Ground-state bootstrap of three planar rotors with ferromagnetic coupling

The angles φⱼ have period 2π, and nⱼ = −i ∂/∂φⱼ has no cut-off. H = 0.5n₁² + 0.5n₂² + n₃² + V, with
  V = −2 cos(φ₁ − φ₃) − 2 cos(φ₁ − φ₂) − 2 cos 3φ₁ − 2 cos 3φ₂ − 2 cos 3φ₃.
Bound the ground energy E₀ on both sides.

Bounds are rounded outwards (lower ones down, upper ones up). Gaps and growth factors come from the printed numbers.

The ground state is invariant under (φ₁, φ₂, φ₃) → (−φ₁, −φ₂, −φ₃). For an angle θ, write i[H, θ] = 2κm with [θ, m] = i, and V′ = i[m, V]. The stationarity of m sin tθ is the recursion 2κt⟨m cos tθ m⟩ = ⟨V′ sin tθ⟩ − ½κt³⟨cos tθ⟩. For instance, at t = 1:
  θ = 3φ₁: κ = 4.5, m = (1/3)n₁, V′ = (2 sin(φ₁ − φ₃) + 2 sin(φ₁ − φ₂) + 6 sin 3φ₁)/3
    ⟨m cos θ m⟩ = (12 − 27⟨cos 3φ₁⟩ + 4⟨cos(2φ₁ + φ₂)⟩ + 4⟨cos(2φ₁ + φ₃)⟩ − 4⟨cos(4φ₁ − φ₃)⟩ − 4⟨cos(4φ₁ − φ₂)⟩ − 12⟨cos 6φ₁⟩)/108
  θ = φ₁ − φ₃: κ = 1.5, m = (n₁ − 2n₃)/3, V′ = (6 sin(φ₁ − φ₃) + 2 sin(φ₁ − φ₂) + 6 sin 3φ₁ − 12 sin 3φ₃)/3
    ⟨m cos θ m⟩ = (12 − 9⟨cos(φ₁ − φ₃)⟩ + 4⟨cos(φ₂ − φ₃)⟩ + 12⟨cos(2φ₁ + φ₃)⟩ + 24⟨cos(φ₁ + 2φ₃)⟩ − 12⟨cos(2φ₁ − 2φ₃)⟩ − 4⟨cos(2φ₁ − φ₂ − φ₃)⟩ − 12⟨cos(4φ₁ − φ₃)⟩ − 24⟨cos(φ₁ − 4φ₃)⟩)/36
  θ = φ₁ − φ₂: κ = 1, m = 0.5n₁ − 0.5n₂, V′ = sin(φ₁ − φ₃) + 2 sin(φ₁ − φ₂) + 3 sin 3φ₁ − 3 sin 3φ₂
    ⟨m cos θ m⟩ = 0.5 − 0.25⟨cos(φ₁ − φ₂)⟩ + 0.25⟨cos(φ₂ − φ₃)⟩ + 0.75⟨cos(2φ₁ + φ₂)⟩ + 0.75⟨cos(φ₁ + 2φ₂)⟩ − 0.25⟨cos(2φ₁ − φ₂ − φ₃)⟩ − 0.5⟨cos(2φ₁ − 2φ₂)⟩ − 0.75⟨cos(4φ₁ − φ₂)⟩ − 0.75⟨cos(φ₁ − 4φ₂)⟩

For a real periodic F, H is the local energy ε = (H exp F)/exp F plus a positive form in the operators ∂ⱼ − ∂ⱼF. Take
  F = 0.3 cos(φ₁ − φ₃) + 0.3 cos(φ₁ − φ₂) + 0.3 cos 3φ₁ + 0.3 cos 3φ₂ + 0.2 cos 3φ₃
  ∂₁F = −0.3 sin(φ₁ − φ₃) − 0.3 sin(φ₁ − φ₂) − 0.9 sin 3φ₁
  ∂₂F = 0.3 sin(φ₁ − φ₂) − 0.9 sin 3φ₂
  ∂₃F = 0.3 sin(φ₁ − φ₃) − 0.6 sin 3φ₃
  ε = −0.6975 − 1.55 cos(φ₁ − φ₃) − 1.7 cos(φ₁ − φ₂) − 0.045 cos(φ₂ − φ₃) − 0.65 cos 3φ₁ − 0.135 cos(2φ₁ + φ₂) − 0.135 cos(2φ₁ + φ₃) − 0.135 cos(φ₁ + 2φ₂) − 0.18 cos(φ₁ + 2φ₃) − 0.65 cos 3φ₂ − 0.2 cos 3φ₃ + 0.0675 cos(2φ₁ − 2φ₃) + 0.045 cos(2φ₁ − φ₂ − φ₃) + 0.045 cos(2φ₁ − 2φ₂) + 0.135 cos(4φ₁ − φ₃) + 0.135 cos(4φ₁ − φ₂) + 0.18 cos(φ₁ − 4φ₃) + 0.135 cos(φ₁ − 4φ₂) + 0.2025 cos 6φ₁ + 0.2025 cos 6φ₂ + 0.18 cos 6φ₃
A sum of squares proves ε ≥ −5.1, so E₀ ≥ −5.1.

At level L, an operator O combines products of up to L of V's exponentials, and of up to L − 1 with one nⱼ. Every state has ⟨O†O⟩ ≥ 0, and the ground state is stationary and has ⟨O†[H, O]⟩ ≥ 0 too. The least and greatest ⟨H⟩ that they allow bound E₀, by exactly checked semidefinite duals. The gap is from the lower bound to the best trial energy, relative to the energy gained from V, −E₀ ≈ 3.54.

L | operators | lower, from ⟨O†O⟩ alone | lower | upper | gap | seconds
1 | 14 | −4.77 | −4.28 | none | 0.21 | 0.07
2 | 94 | −3.585 | −3.568 | 1.80 | 0.0068 | 69

Trial states give E₀ ≤ −3.498 (a product state) and E₀ ≤ −3.544 (all |nⱼ| ≤ 13). With constraints left out at level 2:

restriction | lower | distance from the best trial energy grows by
no exponential multiplies an nⱼ | −3.65 | ×4.4
no new operator uses 3φ₁ | −3.630 | ×3.6
no new operator uses φ₁ − φ₃ | −3.67 | ×5.3

The constraints bound other means too. The last two columns are uncertified.

mean of | certified at level 2, with ⟨H⟩ ≤ the trial energy | an optimum of ⟨O†O⟩ ≥ 0 at level 1 | product state
cos(φ₁ − φ₂) | [0.826, 0.867] | 0.84 | 0.85
cos(φ₁ − φ₃) | [0.752, 0.806] | 0.79 | 0.78

Second-order perturbation theory gives −4.444, which is provably too low. The harmonic approximation min V + ½Σω, with min V ≈ −10 and ω ≈ 4.32, 4.79, 6.36, gives −2.265, which is provably too high.